Replacing the long-range repulsion in an 11-dot piece of the triangular lattice by a short-range lower bound

The dots, with one orbital each, lie on a triangular grid:

 1   2   3   4
   5   6       7
 8   9  10  11

The 17 nearest-neighbour bonds are 1–2–3–4, 5–6, 8–9–10–11, 1–5, 2–5, 2–6, 3–6, 4–7, 5–8, 5–9, 6–9, 6–10 and 7–11. The Hamiltonian is H = −t Σ hᵢⱼ + U Σ nᵢ↑nᵢ↓ + Σ Vᵢⱼnᵢnⱼ, where hᵢⱼ = Σσ (c†ᵢσ cⱼσ + h.c.) hops along a bond. Here t = 1 and U = 8, so energies are in units of t. The last sum has each pair of dots once. At r spacings apart, Vᵢⱼ is 1.6/r rounded to 0.01.

E₀ is the lowest energy of this finite extended Hubbard model with four electrons. How much of the repulsion can a short-range model keep, while staying below it as an operator?

Bounds are rounded outwards (lower ones down, upper ones up), and the uniform repulsion W is rounded down. Errors come from the printed numbers.

Up to one-body terms the repulsion is ½Σᵢⱼ Vᵢⱼnᵢnⱼ, with Vᵢᵢ = U. Some of its rows are:
dot 1: 8.00, 1.60, 0.80, 0.53, 1.60, 0.92, 0.44, 0.92, 0.80, 0.60, 0.46
dot 2: 1.60, 8.00, 1.60, 0.80, 1.60, 1.60, 0.60, 0.80, 0.92, 0.80, 0.60
dot 3: 0.80, 1.60, 8.00, 1.60, 0.92, 1.60, 0.92, 0.60, 0.80, 0.92, 0.80
dot 4: 0.53, 0.80, 1.60, 8.00, 0.60, 0.92, 1.60, 0.46, 0.60, 0.80, 0.92
dot 5: 1.60, 1.60, 0.92, 0.60, 8.00, 1.60, 0.53, 1.60, 1.60, 0.92, 0.60
dot 6: 0.92, 1.60, 1.60, 0.92, 1.60, 8.00, 0.80, 0.92, 1.60, 1.60, 0.92

Put xᵢ = nᵢ − ρᵢ, with ρ = (0.28, 0.39, 0.33, 0.43, 0.41, 0.32, 0.41, 0.28, 0.39, 0.33, 0.43) rounded from the symmetry-averaged density of H's numerical ground state and adjusted so that Σxᵢ = 0; all eigenvalues below are on such neutral vectors. If V − W is positive semidefinite on them, dropping ½x·(V − W)x can only lower the energy. This is Onsager's argument, and it leaves the repulsion W and a one-body potential. The simpler model's ground state, tried in the full H, also gives an upper bound. A uniform on-site W can be as large as V's least eigenvalue, 5.760, whose charge pattern is (0.11, 0.11, −0.39, 0.29, −0.43, 0.47, −0.27, 0.11, 0.11, −0.39, 0.29). With W = 5.75, the dropped term's mean in H's numerical ground state is spread over V's eigenvectors as follows.

eigenvalue v | ⟨x²⟩ along it | ½(v − 5.75)⟨x²⟩
5.760 | 0.3574 | 0.002
5.943 | 0.3400 | 0.033
5.956 | 0.3366 | 0.035
6.055 | 0.3769 | 0.057
6.431 | 0.2820 | 0.096
6.450 | 0.3047 | 0.107
7.347 | 0.1905 | 0.152
7.662 | 0.2141 | 0.205
8.580 | 0.1417 | 0.201
9.774 | 0.0990 | 0.199

A small semidefinite program then chooses, for each of three ranges, a W that is positive semidefinite on neutral vectors and makes that mean nearly least, and V − W ⪰ 0 is checked exactly after rounding. The table has one entry of each symmetry class where some W isn't 0.

dot or pair | V | W on-site | W up to one bond | W up to two bonds
1 | 8.00 | 6.31 | 6.93 | 7.67
2 | 8.00 | 5.94 | 6.84 | 7.38
3 | 8.00 | 5.52 | 6.67 | 7.01
4 | 8.00 | 6.07 | 6.86 | 7.23
5 | 8.00 | 5.75 | 6.91 | 7.47
6 | 8.00 | 5.67 | 6.73 | 6.98
7 | 8.00 | 5.65 | 6.97 | 7.34
1–2 | 1.60 | 0 | 0.67 | 1.15
1–5 | 1.60 | 0 | 0.65 | 1.20
2–3 | 1.60 | 0 | 0.50 | 0.81
2–5 | 1.60 | 0 | 0.56 | 1.07
2–6 | 1.60 | 0 | 0.47 | 0.82
3–4 | 1.60 | 0 | 0.56 | 0.74
3–6 | 1.60 | 0 | 0.52 | 0.62
4–7 | 1.60 | 0 | 0.62 | 0.95
5–6 | 1.60 | 0 | 0.51 | 0.85
1–3 | 0.80 | 0 | 0 | 0.16
1–6 | 0.92 | 0 | 0 | 0.28
1–8 | 0.92 | 0 | 0 | 0.66
1–9 | 0.80 | 0 | 0 | 0.40
2–4 | 0.80 | 0 | 0 | 0.13
2–9 | 0.92 | 0 | 0 | 0.37
2–10 | 0.80 | 0 | 0 | 0.06
3–5 | 0.92 | 0 | 0 | 0.20
3–7 | 0.92 | 0 | 0 | 0.14
3–10 | 0.92 | 0 | 0 | −0.02
4–6 | 0.92 | 0 | 0 | 0.07
4–11 | 0.92 | 0 | 0 | 0.27

Each interacting model's energy is certified by Cholesky factorization in every spin sector, in about 1 s. The best determinant found, with Sᶻ = 1, gives −3.416, which is 0.614 above the last row's upper bound. Errors are measured from that bound, as shares of this correlation energy.

W | largest eigenvalue of V − W | dropped term's mean in H's state | Σ⟨nᵢ↑nᵢ↓⟩ in the simpler model | E₀ ≥ | E₀ ≤ | lower bound's error
none (Hartree) | 9.77 | 8.684 | 0.38 | −13.569 | −2.267 | 1554%
uniform on-site | 4.02 | 1.087 | 0.09 | −5.208 | −3.955 | 192%
on-site | 3.85 | 0.915 | 0.09 | −5.026 | −3.959 | 162%
up to one bond | 1.67 | 0.252 | 0.08 | −4.290 | −4.021 | 42%
up to two bonds | 0.26 | 0.052 | 0.08 | −4.084 | −4.028 | 8.8%
all of V | 0.00 | 0.000 | 0.07 | −4.031 | −4.030 | –

Cutting V off in the fluctuations x, while keeping the one-body potential, isn't safe. Taking U alone or U and the bonds' Vᵢⱼ as W leaves least eigenvalues of −2.24 and −2.12 in V − W, and gives energies of about −2.229 and −3.879, both above E₀. The uniform model's lowest state is a singlet, while the full model's is a triplet.